Ground-state bootstrap of coupled anharmonic modes

On the whole of ℝ⁴, with ħ = 1, H = ½(p_x² + p_y² + p_z² + p_w²) + V and
  V = −2x² + x⁴ + 2y² + 0.25y⁴ + z⁴ + 0.5w⁴ + 2zw² + 0.25yw + yzw + 0.5x²y².
Bound the ground energy E₀ on both sides.

Bounds, including derived ones, are rounded outwards (lower ones down, upper ones up). Widths, growth factors and percentages come from the printed numbers.

The ground state is invariant under x → −x and (y, w) → (−y, −w). The partial derivatives of V are
  V_x = 4x³ + xy² − 4x
  V_y = x²y + y³ + zw + 4y + 0.25w
  V_z = 4z³ + yw + 2w²
  V_w = 2w³ + yz + 4zw + 0.25y
Stationarity, ⟨[H, O]⟩ = 0, gives
  O = xp_x: ⟨p_x²⟩ = 4⟨x⁴⟩ + ⟨x²y²⟩ − 4⟨x²⟩
  O = yp_y: ⟨p_y²⟩ = ⟨x²y²⟩ + ⟨y⁴⟩ + ⟨yzw⟩ + 4⟨y²⟩ + 0.25⟨yw⟩
  O = zp_z: ⟨p_z²⟩ = 4⟨z⁴⟩ + ⟨yzw⟩ + 2⟨zw²⟩
  O = wp_w: ⟨p_w²⟩ = 2⟨w⁴⟩ + ⟨yzw⟩ + 4⟨zw²⟩ + 0.25⟨yw⟩
  O = p_z: 4⟨z³⟩ + ⟨yw⟩ + 2⟨w²⟩ = 0
  O = yp_w − wp_y: −⟨x²yw⟩ − ⟨y³w⟩ + 2⟨yw³⟩ + ⟨y²z⟩ + 4⟨yzw⟩ − ⟨zw²⟩ + 0.25⟨y²⟩ − 4⟨yw⟩ − 0.25⟨w²⟩ = 0
So E₀ = ⟨ε⟩, with ε = 3x⁴ + 1.5x²y² + 0.75y⁴ + 3z⁴ + 1.5w⁴ + 2.5yzw + 5zw² − 4x² + 4y² + 0.5yw.

Every state has ⟨O†O⟩ ≥ 0, and the ground state also has ⟨O†[H, O]⟩ ≥ 0, as O cannot lower its energy. For O = ∂_x + W, with a polynomial W, these are ⟨P⟩ ≥ 0 and ⟨N⟩ ≥ 0, where
  P = xV_x + W² − W_x, N = ½V_xx − 2WV_x + 0.5|∇W|², and likewise in the other variables.

From below:
  O = ∂_x + 0.5x: P₁ = 4x⁴ + x²y² − 3.75x² − 0.5
  O = ∂_y + 2.3y + 0.1w + 0.4zw: P₂ = x²y² + y⁴ + 0.16z²w² + 2.84yzw + 0.08zw² + 9.29y² + 0.71yw + 0.01w² − 2.3
  O = ∂_z + 0.3 + 1.1z + 0.1yw − z² + 0.8w²: P₃ = 0.01y²w² − 0.2yz²w + 0.16yw³ + 5z⁴ − 1.6z²w² + 0.64w⁴ + 1.22yzw − 2.2z³ + 3.76zw² + 0.06yw + 0.61z² + 0.48w² + 2.66z − 1.01
  O = ∂_w + 0.8w + 0.2yz + 0.5zw: P₄ = 0.04y²z² + 0.2yz²w + 0.25z²w² + 2w⁴ + 1.32yzw + 4.8zw² + 0.25yw + 0.64w² − 0.5z − 0.8
  ε − 0.5P₁ − 0.5P₂ − 0.5P₃ − 0.5P₄ = x⁴ + 0.5x²y² + 0.25y⁴ − 0.02y²z² − 0.005y²w² − 0.08yw³ + 0.5z⁴ + 0.595z²w² + 0.18w⁴ − 0.19yzw + 1.1z³ + 0.68zw² − 2.125x² − 0.645y² − 0.01yw − 0.305z² − 0.565w² − 1.08z + 2.305
This equals 0.5 + 0.0478z²w² + vᵀGv, where the positive pivots of G's Gaussian elimination show that it is a sum of squares:
  v = (w², z², yw, y², x², z, 1), G = [0.18, 0.2736, −0.04, −0.0423, 0, 0.34, −0.2825; 0.2736, 0.5, 0, −0.01, 0, 0.55, −0.525; −0.04, 0, 0.0796, 0, 0, −0.095, −0.005; −0.0423, −0.01, 0, 0.25, 0.25, 0, −0.3225; 0, 0, 0, 0.25, 1, 0, −1.0625; 0.34, 0.55, −0.095, 0, 0, 0.745, −0.54; −0.2825, −0.525, −0.005, −0.3225, −1.0625, −0.54, 1.805], pivots ≈ 0.18, 0.084, 0.027, 0.12, 0.46, 0.011, 0.049
Hence E₀ ≥ 0.5.

From above:
  O = ∂_x + 2.3x: N₅ = −18.4x⁴ − 4.6x²y² + 24.4x² + 0.5y² + 0.645
  O = ∂_y + 2.4y: N₆ = −4.8x²y² − 4.8y⁴ − 4.8yzw + 0.5x² − 17.7y² − 1.2yw + 4.88
  O = ∂_z + 3.4z: N₇ = −27.2z⁴ − 6.8yzw − 13.6zw² + 6z² + 5.78
  O = ∂_w + 2.6w: N₈ = −10.4w⁴ − 5.2yzw − 20.8zw² − 1.3yw + 3w² + 2z + 3.38
  −ε − 0.17N₅ − 0.22N₆ − 0.14N₇ − 0.15N₈ + 0.16V_z = 0.128x⁴ + 0.338x²y² + 0.306y⁴ + 0.808z⁴ + 0.06w⁴ + 0.288yzw + 0.64z³ + 0.024zw² − 0.258x² − 0.191y² + 0.119yw − 0.84z² − 0.13w² − 0.3z − 2.49945
This equals −3.2 + vᵀGv:
  v = (w², z², yw, y², x², z, 1), G = [0.06, 0, 0, −0.062, 0, 0.012, −0.065; 0, 0.808, 0, 0, 0, 0.32, −0.58; 0, 0, 0.124, 0, 0, 0.144, 0.0595; −0.062, 0, 0, 0.306, 0.169, 0, −0.0955; 0, 0, 0, 0.169, 0.128, 0, −0.129; 0.012, 0.32, 0.144, 0, 0, 0.32, −0.15; −0.065, −0.58, 0.0595, −0.0955, −0.129, −0.15, 0.70055], pivots ≈ 0.060, 0.81, 0.12, 0.24, 0.0099, 0.015, 0.030
Hence E₀ ≤ 3.2.

Give weight 1 to x, y, z and w and weight 2 to each momentum. Both conditions, for all O up to a total weight, and stationarity, for products of two such O, form a semidefinite program in the moments. Its least and greatest ⟨H⟩ bound E₀, and its duals are checked exactly. The width between the bounds is relative to the zero-point energy, E₀ − min V ≈ 4.08.

constraints | free moments | lower | upper | width | seconds
⟨V⟩ with position moments only | 25 | −2.1255 | none | — | 0.05
weight 2, without ⟨O†[H, O]⟩ ≥ 0 | 23 | 0.73 | none | — | 0.08
weight 2 (19 operators) | 33 | 0.73 | 2.98 | 0.55 | 0.1
weight 3 (55 operators) | 119 | 1.899 | 2.37 | 0.12 | 1
weight 4 (140 operators) | 293 | 1.95444 | 2.020 | 0.016 | 38

Trial states give E₀ ≤ 2.07 (Hartree product) and E₀ ≤ 1.95515 (15 oscillator states a variable). The bootstrap's upper bound passes the first at weight 4.

With constraints left out at weight 3, each bound's distance from the opposite end of the best interval, [1.95444, 1.95515], grows by the factor in brackets:

restriction | lower | upper
momenta appear in no product | 1.864 (×1.6) | 2.88 (×2.2)
no O above weight 2 mixes variables | 1.78 (×3.1) | 2.54 (×1.4)
no O above weight 2 mixes three variables | 1.899 (×1.0) | 2.37 (×1.0)
⟨O†O⟩ only without momenta | −1.53 (×62) | 2.73 (×1.9)
no O of weight 3 acts on w | 1.51 (×7.9) | 2.65 (×1.7)

The same constraints bound other means. The further columns are uncertified.

mean of | certified at weight 3 | a loose optimum at weight 2, without ⟨O†[H, O]⟩ ≥ 0 | Hartree product state
z | [−0.53, −0.27] | −0.56 | −0.30
x² | [0.42, 0.73] | 1.003 | 0.55
y² | [0.218, 0.235] | 0.24 | 0.22
z² | [0.37, 0.60] | 0.75 | 0.35
w² | [0.51, 1.02] | 1.36 | 0.47
x²y² | [0.093, 0.165] | 0.24 | 0.12
z²w² | [0.29, 0.79] | 1.08 | 0.17
yw | [0.017, 0.092] | 0.13 | 0 within 10⁻⁴
x⁴ | [0.54, 0.95] | 1.006 | 0.67

The loose optimum has ⟨x⁴⟩/⟨x²⟩² = 1.00, as if |x| took a single value, while the true ratio is in [1.0, 5.4]. The covariance of x² and y² is in [−0.08, 0.08], which leaves its sign open. A Gaussian with variances 0.43, 0.22, 0.26 and 0.41, centred at (0, 0, −0.25, 0), gives E₀ ≤ 2.215, above the best upper bound by 6.4% of the zero-point energy.